An exciton in an anisotropic sheet

The reduced masses along x and y are 1 and 2. In effective atomic units H = ½p_x² + 0.25p_y² − 1/r. Enclose E, the third level with odd parity under x → −x and odd parity under y → −y, in the 2D continuum.

Bounds are rounded outwards (lower ones down, upper ones up). Gaps and percentages come from the printed numbers.

Lowering every inverse mass to 0.5 leaves a Coulomb level with n = 9/2, so E ≥ −1/(2·0.5·4.5²) ≥ −0.04939.

To prove E ≥ ε, show that H − ε has at most two negative eigenvalues. For a share t of the kinetic energy, write H − ε = [t(p² + λ²)/2 − 1/r] + W. The bracket is diagonal in the Sturmians, which are Coulomb functions with the common exponent λ and ⟨1/r⟩ = 1. Its entries are tλn − 1, with n = radial nodes + |m| + ½, so only the first few are negative. W is a sum of squares ‖Xψ‖². Projecting each Xψ on a few Sturmians can only lower it, and leaves a finite matrix (Bazley–Fox).

Take t = 0.5, λ = 0.39 and ε = −0.03803, so that W = 0.25p_x² + 0.000005. Drop the last term, which is positive. Let c₁ to c₉ be ψ's coefficients on (n, abs(m)) = (5/2, 2), (7/2, 2), (9/2, 2), (9/2, 4), (11/2, 2), (11/2, 4), (13/2, 2), (13/2, 4), (13/2, 6). The bracket is nonnegative on all others, and on these it gives
  −0.5125c₁² − 0.3175c₂² − 0.1225c₃² − 0.1225c₄² + 0.0725c₅² + 0.0725c₆² + 0.2675c₇² + 0.2675c₈² + 0.2675c₉².
Projected on n ≤ 11/2, the term in p_x² adds
  0.1211(c₁ + 0.4311c₂ − 0.04174c₃ − 0.6627c₄ − 0.07794c₅ − 0.2700c₆ − 0.04008c₇ − 0.1098c₈)²
  + 0.1410(c₂ + (20√3/69)c₃ + (5√21/483)c₄ − (11√7/161)c₅ − 0.6262c₆ − (4√14/161)c₇ − 0.2546c₈)²
  + 0.1484(c₃ + (√7/28)c₄ + (3√21/35)c₅ + (3√7/140)c₆ − (√42/35)c₇ − (3√35/35)c₈)²
  + 0.1546(c₄ + (11/93)c₆ − (4√5/93)c₈ − (4√330/93)c₉)²
  + 0.1170(c₅ + (√3/12)c₆ + (√2/2)c₇ + (√15/12)c₈)²
  + 0.06487(c₆ + (√5/5)c₈ + 0.2202c₉)²
  + 0.04875(c₇)²
  + 0.04875(c₈)²
  + 0.04875(c₉)².
The sum has the diagonal −0.391, −0.154, 0.0616, 0.0869, 0.218, 0.207, 0.381, 0.392, 0.414. Eliminating c₉ down to c₁ gives the pivots 0.414, 0.391, 0.376, 0.198, 0.197, 0.044, 0.0089, −0.556, −0.559. With only two negative pivots, E ≥ −0.03803.

Now every square is projected on n ≤ N + 1 and abs(m) ≤ max abs(m) + 1. The upper bound is Rayleigh–Ritz's on n ≤ N, with its own λ, and both are checked in interval arithmetic.
N | max abs(m) | functions | λ | t | lower | upper | gap/binding | seconds, given λ
9/2 | 4 | 4 | 0.4 | 0.46 | −0.0373 | −0.0336 | 0.10 | 0.05
13/2 | 6 | 9 | 0.4 | 0.45 | −0.03601 | −0.03540 | 0.017 | 0.06
17/2 | 8 | 16 | 0.5 | 0.28 | −0.035803 | −0.035717 | 0.0024 | 0.07
23/2 | 11 | 30 | 0.5 | 0.28 | −0.0357574 | −0.0357483 | 2.5e-4 | 0.06
31/2 | 12 | 54 | 0.6 | 0.19 | −0.03575071 | −0.03575002 | 1.9e-5 | 0.07
43/2 | 14 | 98 | 0.8 | 0.11 | −0.035750198 | −0.0357501577 | 1.1e-6 | 0.09
59/2 | 17 | 168 | 0.8 | 0.11 | −0.0357501659 | −0.0357501632 | 7.6e-8 | 0.1
The binding energy obeys 0.0357501632 ≤ −E ≤ 0.0357501659, and relative gaps use its lower end. The earlier lower bounds fall short of the best upper one by 38% (heaviest mass) and 6.4% (the worked projection).

At N = 31/2 and ε = −0.03575071, W = 0.405p_x² + 0.155p_y² + 0.00155071. Without the term in p_x², the bound is −0.083; without p_y², the bound is −0.059.

Keeping only the lowest angular momenta, at N = 31/2 and the same λ, with t searched afresh:
max abs(m) | its weight in ψ at N = 59/2 (uncertified) | lower | upper
2 | 0.6453 | −0.047 | −0.0329
4 | 0.3336 | −0.0369 | −0.03529
6 | 0.0204 | −0.035773 | −0.035722
8 | 6.7e-4 | −0.0357514 | −0.0357490
10 | 1.7e-5 | −0.03575072 | −0.03574999

The best Ritz function's moments (uncertified) are ⟨1/r⟩ ≈ 0.0715, ⟨x²⟩ ≈ 152, ⟨y²⟩ ≈ 230, ⟨p_x²⟩ ≈ 0.0340 and ⟨p_y²⟩ ≈ 0.0750.

Other levels, bounded the same way:
sector | level | lower | upper | level − E ≥ | ≤
even in x, even in y | 1 | −2.79604 | −2.79515 | −2.76029 | −2.75939
even in x, odd in y | 1 | −0.368126 | −0.368122 | −0.332376 | −0.332371
odd in x, even in y | 1 | −0.260504 | −0.260501 | −0.224754 | −0.224750
odd in x, odd in y | 1 | −0.110602 | −0.110597 | −0.074852 | −0.074846

Varying the mass along y:
mass along y | binding at least | at most
0.6 | 0.019486 | 0.019487
1.4 | 0.029606 | 0.029607
2 | 0.035750 | 0.035751
2.8 | 0.042595 | 0.042598